Lehmann's and Ritz's bounds from two functions for a quartic single well

(a) A particle on the line has H = −d²/dx² + V with V = x⁴ + x³/5 (ħ²/2m = 1). E₀ < E₁ < … are its levels. Enclose E₀ and E₁ with 2 × 2 matrices.
(b) As in (a), with V = 2x⁴ + x³/5.

Bounds, including those on roots, are rounded outwards (lower ones down, upper ones up). Percentage gaps come from the rounded numbers as printed.

(a) The harmonic potential V₀ = 25x²/9 + 10x/27 has levels eₙ = (5/3)(2n + 1) − 1/81. Since
  V − V₀ + 11/5 = x⁴ + x³/5 − 25x²/9 − 10x/27 + 11/5 = (x² + x/10 − 7/5)² + (11/900)(x − 122/33)² + 65/891 ≥ 0
min–max gives E₂ ≥ 674/81 − 11/5 = 2479/405 > 6.

Put K = H − 6, and take χ₁ = φ = e^(−x²) and χ₂ = xφ. Then Kχ₁ = (x⁴ + x³/5 − 4x² − 4)φ and Kχ₂ = (x⁵ + x⁴/5 − 4x³)φ. Averaging over the normalized φ², x is Gaussian with mean 0 and variance 1/4, so ⟨x⟩ = 0, ⟨x²⟩ = 1/4, ⟨x³⟩ = 0, ⟨x⁴⟩ = 3/16, ⟨x⁵⟩ = 0, ⟨x⁶⟩ = 15/64, ⟨x⁷⟩ = 0, ⟨x⁸⟩ = 105/256, ⟨x⁹⟩ = 0 and ⟨x¹⁰⟩ = 945/1024. Then
  A₁₁ = (χ₁, Kχ₁) = ⟨x⁴ + x³/5 − 4x² − 4⟩ = 3/16 − 1 − 4 = −77/16
  A₁₂ = (χ₁, Kχ₂) = ⟨x⁵ + x⁴/5 − 4x³⟩ = 3/80
  A₂₂ = (χ₂, Kχ₂) = ⟨x⁶ + x⁵/5 − 4x⁴⟩ = 15/64 − 3/4 = −33/64
  B₁₁ = (Kχ₁, Kχ₁) = ⟨x⁸ + 2x⁷/5 − 199x⁶/25 − 8x⁵/5 + 8x⁴ − 8x³/5 + 32x² + 16⟩ = 105/256 − 597/320 + 3/2 + 8 + 16 = 30777/1280
  B₁₂ = (Kχ₁, Kχ₂) = ⟨x⁹ + 2x⁸/5 − 199x⁷/25 − 8x⁶/5 + 12x⁵ − 4x⁴/5 + 16x³⟩ = 21/128 − 3/8 − 3/20 = −231/640
  B₂₂ = (Kχ₂, Kχ₂) = ⟨x¹⁰ + 2x⁹/5 − 199x⁸/25 − 8x⁷/5 + 16x⁶⟩ = 945/1024 − 4179/1280 + 15/4 = 7209/5120
and the overlaps are S = [[1, 0], [0, 1/4]]. A is negative definite, with determinant 63489/25600.

Write E = 6 − s. Ritz's det(A + sS) = 0 is 6400s² − 44000s + 63489 = 0, with roots of at least 4.814 and 2.06. Lehmann's det(B + sA) = 0 is 5417728s² − 41827104s + 73672539 = 0, with roots of at most 5.002 and 2.719. The latter is Ritz's method for 1/K on the vectors Kχ, and gives lower bounds on E₀ and E₁, since K has no third negative level.

So 0.998 ≤ E₀ ≤ 1.186 and 3.281 ≤ E₁ ≤ 3.940, gaps of 6.9% and 24% of the numerical spacing. The uncertified numerical values are 1.0549 and 3.7861.

(b) The harmonic potential V₀ = 169x²/36 has levels eₙ = (13/6)(2n + 1). Since
  V − V₀ + 16/5 = 2x⁴ + x³/5 − 169x²/36 + 16/5 = 2(x² + x/20 − 6/5)² + (9/200)(x + 8/3)² + x²/18 ≥ 0
min–max gives E₂ ≥ 65/6 − 16/5 = 229/30 > 15/2.

Put K = H − 15/2, and take χ₁ = φ = e^(−x²) and χ₂ = xφ. Then Kχ₁ = (2x⁴ + x³/5 − 4x² − 11/2)φ and Kχ₂ = (2x⁵ + x⁴/5 − 4x³ − 3x/2)φ. Averaging over the normalized φ², x is Gaussian with mean 0 and variance 1/4, so ⟨x⟩ = 0, ⟨x²⟩ = 1/4, ⟨x³⟩ = 0, ⟨x⁴⟩ = 3/16, ⟨x⁵⟩ = 0, ⟨x⁶⟩ = 15/64, ⟨x⁷⟩ = 0, ⟨x⁸⟩ = 105/256, ⟨x⁹⟩ = 0 and ⟨x¹⁰⟩ = 945/1024. Then
  A₁₁ = (χ₁, Kχ₁) = ⟨2x⁴ + x³/5 − 4x² − 11/2⟩ = 3/8 − 1 − 11/2 = −49/8
  A₁₂ = (χ₁, Kχ₂) = ⟨2x⁵ + x⁴/5 − 4x³ − 3x/2⟩ = 3/80
  A₂₂ = (χ₂, Kχ₂) = ⟨2x⁶ + x⁵/5 − 4x⁴ − 3x²/2⟩ = 15/32 − 3/4 − 3/8 = −21/32
  B₁₁ = (Kχ₁, Kχ₁) = ⟨4x⁸ + 4x⁷/5 − 399x⁶/25 − 8x⁵/5 − 6x⁴ − 11x³/5 + 44x² + 121/4⟩ = 105/64 − 1197/320 − 9/8 + 11 + 121/4 = 1521/40
  B₁₂ = (Kχ₁, Kχ₂) = ⟨4x⁹ + 4x⁸/5 − 399x⁷/25 − 8x⁶/5 + 2x⁵ − 7x⁴/5 + 28x³ + 33x/4⟩ = 21/64 − 3/8 − 21/80 = −99/320
  B₂₂ = (Kχ₂, Kχ₂) = ⟨4x¹⁰ + 4x⁹/5 − 399x⁸/25 − 8x⁷/5 + 10x⁶ − 3x⁵/5 + 12x⁴ + 9x²/4⟩ = 945/256 − 8379/1280 + 75/32 + 9/4 + 9/16 = 1473/640
and the overlaps are S = [[1, 0], [0, 1/4]]. A is negative definite, with determinant 6429/1600.

Write E = 15/2 − s. Ritz's det(A + sS) = 0 is 400s² − 3500s + 6429 = 0, with roots of at least 6.126 and 2.623. Lehmann's det(B + sA) = 0 is 137152s² − 1332148s + 2983977 = 0, with roots of at most 6.209 and 3.505.

So 1.291 ≤ E₀ ≤ 1.374 and 3.995 ≤ E₁ ≤ 4.877, gaps of 2.4% and 26% of the numerical spacing. The uncertified numerical values are 1.3338 and 4.7819.